Power iteration with two-sided bounds for the spin-1 XXZ model on a triangle with a tail

The bonds ⟨ij⟩ are 1–2, 1–3, 2–3, 3–4. H = Σ J [Δ SᵢᶻSⱼᶻ − SᵢˣSⱼˣ − SᵢʸSⱼʸ], in the sector whose total Sᶻ is N below its maximum. Enclose the lowest eigenvalue E₀ for
  (a) N = 4; J = 2; Δ = 0
  (b) N = 4; J = 2 on 1–2 and 4 elsewhere; Δ = 1
  (c) N = 4; J = 2; Δ = 1

Bounds are rounded outwards (lower ones down, upper ones up). Percentages come from the rounded numbers as printed.

(a) Label each site by its number m of steps down from Sᶻ = 1, and write each coefficient as ψ times the root of the product of the binomial coefficients C(2, m). No off-diagonal element is positive, so by Perron–Frobenius some ground state is nonnegative and has every symmetry. Up to the site permutation (1 2), and flipping all spins, the amplitudes (with their weights) are ψ₁ on 2200 (2), ψ₂ on 2110 (16), ψ₃ on 2101 (16), ψ₄ on 2020 (4), ψ₅ on 2011 (8), ψ₆ on 1120 (8), ψ₇ on 1111 (16). The weight w counts the configurations that share an amplitude, times that product. H is symmetric for the squared norm Σ wψ², and ⟨H⟩ = Σ wψ(Hψ)/Σ wψ². On the amplitudes, H acts as
  (Hψ)₁ = −8ψ₂
  (Hψ)₂ = −ψ₁ − 2ψ₂ − 2ψ₃ − ψ₄ − 2ψ₆
  (Hψ)₃ = −2ψ₂ − 2ψ₃ − 2ψ₅ − 4ψ₇
  (Hψ)₄ = −4ψ₂ − 4ψ₅ − 4ψ₆
  (Hψ)₅ = −4ψ₃ − 2ψ₄ − 4ψ₇
  (Hψ)₆ = −4ψ₂ − 2ψ₄ − 4ψ₇
  (Hψ)₇ = −4ψ₃ − 2ψ₅ − 2ψ₆

For any positive ψ, E₀ lies between the least and the greatest ratio Hψ/ψ (Collatz–Wielandt), taken entry by entry. A well-chosen constant minus H amplifies the ground state. Apply 2 − H repeatedly, removing common factors. Each row gives valid bounds, rounded outwards, with the first entry that sets each, and the best are kept:
ψ | Hψ | least ratio | greatest ratio
(1, 1, 1, 1, 1, 1, 1) | (−8, −8, −10, −12, −10, −10, −8) | −12.0000 (ψ₄) | −8.0000 (ψ₁)
(5, 5, 6, 7, 6, 6, 5) | (−40, −46, −54, −68, −58, −54, −48) | −9.7143 (ψ₄) | −8.0000 (ψ₁)
(25, 28, 33, 41, 35, 33, 29) | (−224, −254, −308, −384, −330, −310, −268) | −9.4286 (ψ₅) | −8.9600 (ψ₁)
(137, 155, 187, 233, 200, 188, 163) | (−1240, −1430, −1736, −2172, −1866, −1738, −1524) | −9.3497 (ψ₇) | −9.0510 (ψ₁)
The last ψ has ⟨H⟩ = −20678720/2226454 ≤ −9.2877.

Hence −9.3497 ≤ E₀ ≤ −9.2877, a gap of 0.67% of the trial energy's depth below the best unsymmetrized configuration (at 0). Numerically (uncertified) E₀ ≈ −9.2882, so the lower bound has over 99% of the slack.

(b) Now
  (Hψ)₁ = −2ψ₁ − 16ψ₂
  (Hψ)₂ = −2ψ₁ − 2ψ₂ − 4ψ₃ − 2ψ₄ − 4ψ₆
  (Hψ)₃ = −4ψ₂ − 6ψ₃ − 4ψ₅ − 8ψ₇
  (Hψ)₄ = −8ψ₂ − 6ψ₄ − 8ψ₅ − 4ψ₆
  (Hψ)₅ = −8ψ₃ − 4ψ₄ − 2ψ₅ − 4ψ₇
  (Hψ)₆ = −8ψ₂ − 2ψ₄ − 4ψ₆ − 8ψ₇
  (Hψ)₇ = −8ψ₃ − 2ψ₅ − 4ψ₆

Apply 2 − H repeatedly:
ψ | Hψ | least ratio | greatest ratio
(1, 1, 1, 1, 1, 1, 1) | (−18, −14, −22, −26, −18, −22, −14) | −26.0000 (ψ₄) | −14.0000 (ψ₂)
(5, 4, 6, 7, 5, 6, 4) | (−74, −80, −104, −138, −102, −102, −82) | −20.5000 (ψ₇) | −14.8000 (ψ₁)
(42, 44, 58, 76, 56, 57, 45) | (−788, −784, −1108, −1484, −1060, −1092, −804) | −19.5264 (ψ₄) | −17.8181 (ψ₂)
(436, 436, 612, 818, 586, 603, 447) | (−7848, −8240, −11336, −15496, −11128, −11112, −8480) | −18.9898 (ψ₅) | −18.0000 (ψ₁)
The last ψ has ⟨H⟩ = −392452032/20943912 ≤ −18.7382.

Hence −18.9898 ≤ E₀ ≤ −18.7382, a gap of 2.0% of the trial energy's depth below the best unsymmetrized configuration (at −6). Numerically E₀ ≈ −18.7414, so the lower bound has 99% of the slack.

(c) Now
  (Hψ)₁ = −8ψ₂
  (Hψ)₂ = −ψ₁ − 2ψ₂ − 2ψ₃ − ψ₄ − 2ψ₆
  (Hψ)₃ = −2ψ₂ − 4ψ₃ − 2ψ₅ − 4ψ₇
  (Hψ)₄ = −4ψ₂ − 4ψ₄ − 4ψ₅ − 4ψ₆
  (Hψ)₅ = −4ψ₃ − 2ψ₄ − 2ψ₅ − 4ψ₇
  (Hψ)₆ = −4ψ₂ − 2ψ₄ − 2ψ₆ − 4ψ₇
  (Hψ)₇ = −4ψ₃ − 2ψ₅ − 2ψ₆

Apply −H repeatedly:
ψ | Hψ | least ratio | greatest ratio
(1, 1, 1, 1, 1, 1, 1) | (−8, −8, −12, −16, −12, −12, −8) | −16.0000 (ψ₄) | −8.0000 (ψ₁)
(2, 2, 3, 4, 3, 3, 2) | (−16, −22, −30, −48, −34, −30, −24) | −12.0000 (ψ₄) | −8.0000 (ψ₁)
(8, 11, 15, 24, 17, 15, 12) | (−88, −114, −164, −268, −190, −170, −124) | −11.3334 (ψ₆) | −10.3333 (ψ₇)
(44, 57, 82, 134, 95, 85, 62) | (−456, −626, −880, −1484, −1034, −914, −688) | −11.0968 (ψ₇) | −10.3636 (ψ₁)
(228, 313, 440, 742, 517, 457, 344) | (−2504, −3390, −4796, −8116, −5654, −5026, −3708) | −10.9979 (ψ₆) | −10.7790 (ψ₇)
The last ψ has ⟨H⟩ = −138139904/12673808 ≤ −10.8996.

Hence −10.9979 ≤ E₀ ≤ −10.8996, a gap of 1.4% of the trial energy's depth below the best unsymmetrized configuration (at −4). Numerically E₀ ≈ −10.9001, so the lower bound has over 99% of the slack.